Does a stack of four dielectric layers reflect at every angle up to 60°?

An infinite stack of period 1 has thicknesses d = 0.6, 0.1, 0.1 and 0.2 and permittivities ε = 12.5, 20, 5 and 2. Let ν be the period over the vacuum wavelength, and λ = (2πν)². Light that has angle θ in vacuum obeys −(p u′)′ = λ w u, with p = 1 and w = ε − sin²θ for TE waves, or p = 1/ε and w = 1 − sin²θ/ε for TM waves. The first gap runs from ν₁ to ν₂. Is any frequency in it for both polarizations and all θ ≤ 60°?

Bounds are rounded outwards (lower ones down, upper ones up). Percentages come from the printed numbers.

As θ grows w falls, so by min–max every edge rises, and only ν₂ at 0° and ν₁ at 60° matter. At 0° the two polarizations have the same bands, so start there with TE. The edges are the two lowest antiperiodic eigenvalues λⱼ = 1/xⱼ, and by Hadamard's theorem the period's transfer matrix has (2 + tr T)/4 = Π(1 − λxⱼ). A layer with r = d/p, m = wd and φ² = λrm multiplies (u, pu′) by [[cos φ, r sin φ/φ], [−λm sin φ/φ, cos φ]]. The running product T is a power series with exact rational coefficients, shown here cut short and rounded:

through layer | r | m | T₁₁ | T₁₂ | T₂₁ | T₂₂
1 | 0.6 | 7.5 | 1 − 2.25λ + 0.84375λ² | 0.6 − 0.45λ | −7.5λ + 5.625λ² | 1 − 2.25λ + 0.84375λ²
2 | 0.1 | 2 | 1 − 3.1λ + 1.6579λ² | 0.7 − 0.73833λ | −9.5λ + 10.942λ² | 1 − 3.55λ + 2.0104λ²
3 | 0.1 | 0.5 | 1 − 4.075λ + 2.8376λ² | 0.8 − 1.1117λ | −10λ + 12.733λ² | 1 − 3.925λ + 2.4714λ²
4 | 0.2 | 0.4 | 1 − 6.115λ + 5.5742λ² | 1 − 1.9313λ | −10.4λ + 14.769λ² | 1 − 4.285λ + 3.0776λ²

The full, unrounded product has
(2 + tr T)/4 ≈ 1 − 2.6 λ + 2.162940 λ² − 0.6995401 λ³ + 0.1195163 λ⁴ − 0.01262206 λ⁵ + …

The xⱼ are the Green's operator's eigenvalues, all positive, and Newton's identities give its traces sₙ = Σ xⱼⁿ:
s₁ = Σr Σm/4 = 1×10.4/4 = 2.6
s₂ ≈ 2.6 s₁ − 2.162940 × 2 ≈ 2.434120
s₃ ≈ 2.6 s₂ − 2.162940 s₁ + 0.6995401 × 3 ≈ 2.803688
s₄ ≈ 2.6 s₃ − 2.162940 s₂ + 0.6995401 s₁ − 0.1195163 × 4 ≈ 3.365472
s₅ ≈ 2.6 s₄ − 2.162940 s₃ + 0.6995401 s₂ − 0.1195163 s₁ + 0.01262206 × 5 ≈ 4.141151

Since x₁ ≤ s₁, ν₁ ≥ 0.0987 (Lyapunov, Krein). The ratio sₙ/sₙ₋₁ bounds x₁ from below, being a weighted mean of the xⱼ. Likewise the roots of (s₃ − xs₂)(s₅ − xs₄) = (s₄ − xs₃)² are Ritz values, and bound x₁ and x₂ from below. From these s₂ to s₅, x² − 1.94486x + 0.857521 ≈ 0, so x₁ ≥ 1.2692 and x₂ ≥ 0.675. Each leaves less of s₅ for the other: x₁⁵ + x₂⁵ ≤ s₅, with x₂ ≤ x₁, gives x₁ ≤ 1.3196 and x₂ ≤ 0.968. The exact traces confirm all four. Without rounding, in terms of ν = 1/(2π√x), and ending at other traces, against a true gap of about 0.033435 (uncertified, from the roots of 2 + tr T):

last trace | ν₁ | ν₂ | share of the gap proved
1 | ≥ 0.0987 | ≥ 0.139 | none
2 | [0.127, 0.165] | ≥ 0.151 | none
3 | [0.134, 0.149] | ≥ 0.152 | 8.97%
4 | [0.1367, 0.1447] | [0.155, 0.356] | 30.8%
5 | [0.1385, 0.1413] | [0.161, 0.194] | 58.9%
6 | [0.13946, 0.13982] | [0.1699, 0.1757] | 90.0%
7 | [0.139592, 0.139628] | [0.17254, 0.17340] | 98.4%
8 | [0.1396056, 0.1396089] | [0.17296, 0.17310] | 99.7%
9 | [0.1396068, 0.1396072] | [0.173030, 0.173050] | 99.96%

For TM at 60°:

through layer | r | m | T₁₁ | T₁₂ | T₂₁ | T₂₂
1 | 7.5 | 0.564 | 1 − 2.115λ + 0.74554λ² | 7.5 − 5.2875λ | −0.564λ + 0.39762λ² | 1 − 2.115λ + 0.74554λ²
2 | 2 | 0.09625 | 1 − 3.3393λ + 1.7821λ² | 9.5 − 10.304λ | −0.66025λ + 0.65856λ² | 1 − 2.9331λ + 1.4827λ²
3 | 0.5 | 0.085 | 1 − 3.6906λ + 2.1847λ² | 10 − 11.976λ | −0.74525λ + 0.95703λ² | 1 − 3.7619λ + 2.4267λ²
4 | 0.4 | 0.125 | 1 − 4.0137λ + 2.6624λ² | 10.4 − 13.734λ | −0.87025λ + 1.4380λ² | 1 − 5.0369λ + 4.0282λ²

The full, unrounded product has
(2 + tr T)/4 ≈ 1 − 2.26265 λ + 1.6726413 λ² − 0.48611515 λ³ + 0.074976881 λ⁴ − 0.0071615119 λ⁵ + …

s₁ = Σr Σm/4 = 10.4×0.87025/4 = 2.26265
s₂ ≈ 2.26265 s₁ − 1.6726413 × 2 ≈ 1.7743024
s₃ ≈ 2.26265 s₂ − 1.6726413 s₁ + 0.48611515 × 3 ≈ 1.6883689
s₄ ≈ 2.26265 s₃ − 1.6726413 s₂ + 0.48611515 s₁ − 0.074976881 × 4 ≈ 1.6524173
s₅ ≈ 2.26265 s₄ − 1.6726413 s₃ + 0.48611515 s₂ − 0.074976881 s₁ + 0.0071615119 × 5 ≈ 1.6434828

From these s₂ to s₅, x² − 1.551635x + 0.5451804 ≈ 0, so x₁ ≥ 1.0139 and x₂ ≥ 0.537. Then x₁ ≤ 1.0984 and x₂ ≤ 0.895. The exact traces confirm all four. Without rounding, in terms of ν = 1/(2π√x), and ending at other traces, against a true gap of about 0.023886:

last trace | ν₁ | ν₂ | share of the gap proved
1 | ≥ 0.105 | ≥ 0.149 | none
2 | [0.137, 0.180] | ≥ 0.163 | none
3 | [0.145, 0.164] | ≥ 0.164 | none
4 | [0.149, 0.161] | [0.165, 0.454] | 16.7%
5 | [0.1518, 0.1581] | [0.168, 0.218] | 41.4%
6 | [0.1541, 0.1555] | [0.1746, 0.1831] | 80.0%
7 | [0.15464, 0.15480] | [0.1779, 0.1792] | 96.7%
8 | [0.154701, 0.154717] | [0.17849, 0.17868] | 99.5%
9 | [0.1547077, 0.1547094] | [0.178581, 0.178605] | 99.9%

So ν₁ at 60° lies in [0.1547077, 0.1547094] for TM, and nine traces likewise put it in [0.14386, 0.14387] for TE, against [0.173030, 0.173050] for ν₂ at 0°. Hence 0.1547094 < ν < 0.173030 is in the gap throughout, which is 55% of the gap proved at 0°.